Moment hierarchy for the spin-1/2 XY model on a bond-depleted triangular lattice, J = (1, 0.8)

Spins 1/2 with Pauli matrices X, Y, Z sit on an infinite triangular lattice with 1/4 of its bonds removed. Its 2D cell has four sites (A1 to A3, B), and A2(1,0) is A2 shifted by (1,0) cells. Each cell's nine bonds form two symmetry classes:
class 1, J₁ = 1: A1–A2, A1–A2(1,0), A1–A3, A1–A3(0,1), A2–A3, A2–A3(−1,1) (making a connected net)
class 2, J₂ = 0.8: A1–B(0,1), A2–B, A3–B(1,0) (making three-arm stars)
H = Σ J (XᵢXⱼ + YᵢYⱼ) counts each bond once. Bound the ground-state energy per site, e.

Bounds and proved ranges are rounded outwards (lower ends down, upper ends up), and a tiny safety margin can shift even round values. Gaps and percentages come from the printed numbers.

Let t₁, t₂ be the means of ⟨XX + YY⟩ over each class. Then e = 1.5 t₁ + 0.6 t₂. Averaged over spin rotations about z, a bond has ⟨XX⟩ = ⟨YY⟩ = t/2. Squares give a first bound. Products are symmetrized, so that anticommuting strings cancel, and a string outside H is bounded by ±1.
Call A1 site 0 and A2, A3, A2(1,0), A3(0,1), B(0,1) sites 1 to 5, with T₁ = X₀X₁+X₀X₂+X₀X₃+X₀X₄+Y₀Y₁+Y₀Y₂+Y₀Y₃+Y₀Y₄ and T₂ = X₀X₅+Y₀Y₅. For V = 5.7 + T₁ + 0.3 T₂,
  0 ≤ V² = 32.49 + 11.4 T₁ + 3.42 T₂ + T₁² + 0.6 T₁T₂ + 0.09 T₂².
On average T₁ = 4t₁, T₂ = t₂, T₁² ≤ 32 + 4t₁, T₁T₂ ≤ 8 and T₂² ≤ 4, so 49.6 t₁ + 3.42 t₂ ≥ −69.65.
Call B site 0 and A2, A1(0,−1), A3(−1,0) sites 1 to 3, with T₁ = X₀X₁+X₀X₂+X₀X₃+Y₀Y₁+Y₀Y₂+Y₀Y₃. For V = 4.9 + T₁,
  0 ≤ V² = 24.01 + 9.8 T₁ + T₁².
On average T₁ = 3t₂ and T₁² ≤ 24, so 29.4 t₂ ≥ −48.01.
Multiplying by 0.03024 and 0.01689 and adding gives e ≥ −2.91711 + R, with the remainder R = 0.0001 t₁ + 0.00002 t₂ (rounded away from zero). Since t₁ ≥ −2 and t₂ ≥ −2, R ≥ −0.00024. So e ≥ −2.9174.

Any state bounds e from above. These repeat a unit along the given cell vectors, perhaps with commuting or disjoint gates on top, so that interval arithmetic can evaluate them on the infinite lattice.
optimized unit | repeated by | e ≤
twelve unentangled spins | (1,1) (1,−2) | −1.35 + 10⁻⁶
twelve spins with 27 commuting gates exp(−iθSᶻSᶻ), one a bond, in local axes | (1,1) (1,−2) | −1.4564
one 12-site cluster | (1,1) (1,−2) | −1.4373
one 12-site cluster joined by two 4-site gates | (1,1) (1,−2) | −1.4626

The matrix ⟨P†Q⟩ over any list of operators is positive semidefinite in every state. A ground state averaged over symmetries keeps its energy, so entries can be equated under translations and 6 point operations, and many vanish or coincide by spin symmetries and time reversal. Optimizing over the remaining entries, or moments, is a semidefinite program, whose dual certificate is verified in interval arithmetic. Lists are centred on A1 and B, with 1 included, and reach is the sum of an operator's sites' distances from the centre, in bonds. For example, with A1, A2, B(0,1), A3 as sites 0 to 3, the matrix's real part includes
P \ Q | X₀ | X₁ | X₂ | iZ₀Y₂ | iZ₀Y₃
X₀ | 1 | (1/2)t₁ | (1/2)t₂ | (1/2)t₂ | (1/2)t₁
X₁ | (1/2)t₁ | 1 | ⟨X₁X₂⟩ | 0 | 0
X₂ | (1/2)t₂ | ⟨X₁X₂⟩ | 1 | −⟨Z₀Z₂⟩ | 0
iZ₀Y₂ | (1/2)t₂ | 0 | −⟨Z₀Z₂⟩ | 1 | ⟨Y₂Y₃⟩
iZ₀Y₃ | (1/2)t₁ | 0 | 0 | ⟨Y₂Y₃⟩ | 1

rung | operators added (how many at each centre) | moments | e ≥ | relative gap to −1.4626 | uncertified t₁, t₂ | seconds
1 | X, Y, Z to reach 1 (18+12); H's own bond strings to reach 1 (10+6) | 14 | −2.0197 | 38% | −0.78, −1.41 | <0.1
2 | X, Y, Z to reach 2 (51+39); H's own bond strings to reach 4 (54+42) | 174 | −1.8001 | 23% | −0.67, −1.33 | <0.1
3 | other Pauli strings on bonds to reach 2 (49+21) | 250 | −1.6784 | 15% | −0.63, −1.23 | <0.1
4 | products of spins two steps apart to reach 2 (171+108) | 950 | −1.6449 | 12% | −0.61, −1.21 | 0.4
5 | three-spin products to reach 2 (270+81) | 950 | −1.6091 | 10% | −0.59, −1.20 | 0.8
6 | H's own bond strings to reach 6 (128+108); other Pauli strings on bonds to reach 4 (189+147); products of spins two steps apart to reach 3 (297+162); three-spin products to reach 3 (648+405) | 4069 | −1.5624 | 6.8% | −0.57, −1.19 | 17
Three-spin products live on connected triples.

Starting from rung 5's −1.6091, each group of operators is either dropped or extended by one shell, and the extensions' gains were used to choose rung 6:
operators | e ≥ if dropped | next reach (how many) | moments | e ≥ if extended
X, Y, Z | −1.6091 | 3 (105+93) | 1856 | −1.6023
H's own bond strings | −1.6242 | 5 (100+84) | 1446 | −1.5989
other Pauli strings on bonds | −1.6145 | 3 (147+105) | 1597 | −1.5884
products of spins two steps apart | −1.6229 | 3 (297+162) | 1896 | −1.5989
three-spin products | −1.6449 | 3 (648+405) | 1581 | −1.5717
Dropping three-spin products costs most, 0.0358 or 24% of that rung's gap. Of the extensions that were run, that of three-spin products gains most, 0.0374 or 26% of that rung's gap. Adding other Pauli strings on bonds gained 0.1217 at first, but only 0.0054 of that is lost by dropping them now.

Rung 6 raises the −2.9174 worked out above to −1.5624, with a separate certificate that isn't printed. So −1.5624 ≤ e ≤ −1.4626, which is 0.1126 to 0.2124 below the unentangled state's −1.35. Diagonalizing 12 sites with periods (1,1) (1,−2) gives an uncertified −1.5530. Minimizing and maximizing a mean under rung 5 and e ≤ −1.4626 bounds it too.
symmetry-averaged mean | rung 6, uncertified | best trial state | proved range
t₁ | −0.568 | −0.530 | −0.635 to −0.455
t₂ | −1.185 | −1.112 | −1.301 to −0.851
XX on A1–B(1,0) (2 steps) | 0.220 | not run | −0.105 to 0.495
XX on A1–B (2 steps) | 0.211 | not run | −0.117 to 0.467
XX on A1–A1(1,−1) (3 steps) | −0.239 | not run | −0.795 to 0.478
XX on A1–A2(0,−1) (3 steps) | −0.179 | not run | −0.465 to 0.834
XX on A1–B(2,−1) (4 steps) | 0.198 | not run | not run

At other values of J₂, rung 5 and a state with commuting gates, its repeating unit and angles chosen afresh for each row, give these bounds, beside the rung's uncertified means:
J₂ | e ≥ | e ≤ | relative gap | t₁ | t₂ | XX on A1–B(1,0)
0.2 | −1.0875 | −0.9670 | 12% | −0.62 | −1.05 | 0.22
0.4 | −1.2546 | −1.1244 | 12% | −0.61 | −1.15 | 0.22
0.6 | −1.4299 | −1.2883 | 11% | −0.60 | −1.18 | 0.22
1 | −1.7908 | −1.6273 | 10% | −0.58 | −1.22 | 0.22
1.2 | −1.9743 | −1.8005 | 9.7% | −0.58 | −1.23 | 0.22
1.6 | −2.3456 | −2.1514 | 9.0% | −0.57 | −1.24 | 0.22